The transverse-field Ising model on a 15-site fragment of the triangular lattice, at Γ = 1

With Pauli matrices on 15 sites, H = C − Γ Σ Xᵢ and C = Σ J ZᵢZⱼ over 26 bonds:
J = 1 on 1–2, 1–4, 1–5, 2–3, 2–5, 2–6, 3–6, 3–7, 4–5, 5–6, 5–8, 6–7, 6–8, 8–10, 8–11, 9–10, 9–13, 10–11, 10–13, 10–14, 11–12, 11–14, 11–15, 12–15, 13–14, 14–15
Bound the lowest energy E₀.

Bounds are rounded outwards (lower ones down, upper ones up), and the values g(b) are rounded down before they are summed. Errors come from the printed bounds.

C is least, −14, in 2 configurations, such as {2,4,7,8,9,12,14} down, which frustrates 1–5, 3–6, 5–6, 10–11, 10–13, 11–15. So −14 − 15×1 = −29 ≤ E₀ ≤ −15, the energy with every X = 1. Give each site half of its bonds' energy, of size at most ½Σ|J|. Xᵢ anticommutes with that, so E₀ ≥ −4×√(1² + 1²) − 4×√(1² + 1.5²) − 3×√(1² + 2²) − 4×√(1² + 2.5²) ≥ −30.347. That ignores frustration. Sharing out only 0.35C, and bounding the rest by C's minimum, E₀ ≥ −0.65×14 − 4×√(1² + 0.35²) − 4×√(1² + 0.525²) − 3×√(1² + 0.7²) − 4×√(1² + 0.875²) ≥ −26.833.

No off-diagonal element is positive, so E₀ ≥ min Hψ/ψ over configurations, for any ψ > 0 (Barta). Take ψ = r^(C/2) with r = 0.726. If flipping site i raises C by 2bᵢ, then Hψ/ψ = Σ g(bᵢ) with g(b) = −b/2 − 0.726ᵇ, which is at least −2.702 at b = 5, −2.278 at 4, −1.883 at 3, −1.528 at 2, −1.226 at 1, −1 at 0, −0.878 at −1, −0.898 at −2, −1.114 at −3, −1.6 at −4, −2.459 at −5. The worst configuration at 7 of the 20 values of C:
C | configurations | down spins of the worst | Hψ/ψ
−14 | 2 | {2,4,7,8,9,12,14} | 3g(4) + 4g(2) + 8g(1) ≥ −22.754
−12 | 48 | {1,3,5,6,10,11,13} | 2g(4) + g(3) + 4g(2) + 6g(1) + g(0) + g(−1) ≥ −21.785
−10 | 412 | {2,4,7,8,9,14} | 3g(4) + 3g(2) + 6g(1) + 2g(−1) + g(−2) ≥ −21.428
−2 | 5040 | {2,4,7,8,9} | 2g(4) + 3g(2) + 4g(1) + 2g(−1) + g(−2) + 2g(−3) + g(−4) ≥ −20.526
6 | 2264 | {1,3,5,6} | g(4) + 2g(2) + 4g(1) + g(0) + 2g(−2) + 2g(−3) + g(−4) + 2g(−5) ≥ −21.78
12 | 480 | {2,3,4} | 2g(2) + 2g(1) + g(0) + 2g(−1) + 2g(−2) + 2g(−3) + 2g(−4) + 2g(−5) ≥ −20.406
26 | 2 | {} | 4g(−2) + 4g(−3) + 3g(−4) + 4g(−5) ≥ −22.684
The other 13 values of C give at least −21.733, so Barta's bound is E₀ ≥ −22.754.

The eigenvector certifies −19.43905 ≤ E₀ ≤ −19.43904. It has mean X ≈ 0.74, and weight ≈ 0.059 on the 2 minima of C. Optimized Barta and Rayleigh bounds, with sizes counted after symmetry, and errors from that upper end relative to the 4.43904 that it gains below −15:
  log ψ ∝ C (1 parameter): −22.745 (74%) and −19.096 (7.7%)
  a weight per bond (7 parameters): −21.147 (38%) and −19.198 (5.4%)
  + ZᵢZⱼ at distance 2 (15 parameters, 0.2 s): −20.015 (13%) and −19.388 (1.1%)
  + all ZᵢZⱼ (26 parameters, 0.3 s): −19.850 (9.3%) and −19.420 (0.43%)
  + any function of each bᵢ (34 parameters, 1 s): −19.670 (5.2%) and −19.429 (0.23%)
Minimizing ⟨H⟩ subject only to ⟨O†O⟩ ≥ 0 needs no enumeration. It gives −20.154 (16%; 83 moments) with O spanned by 1 and single Paulis, −20.153 (16%; 199 moments) with bond ZZ too and −19.515 (1.7%; 1351 moments, 3 s) with all bond strings.

The two simple lower bounds at other fields, each retuned, with wC shared out among the sites and the rest bounded by C's minimum:
Γ | w | anticommutation ≥ | r | Barta ≥ | E₀ ≤
0.25 | 0.1 | −17.22 | 0.537 | −15.43 | −14.33
3 | 1 | −52.51 | 0.8667 | −48.90 | −46.79
10 | 1 | −152.48 | 0.9532 | −151.39 | −150.60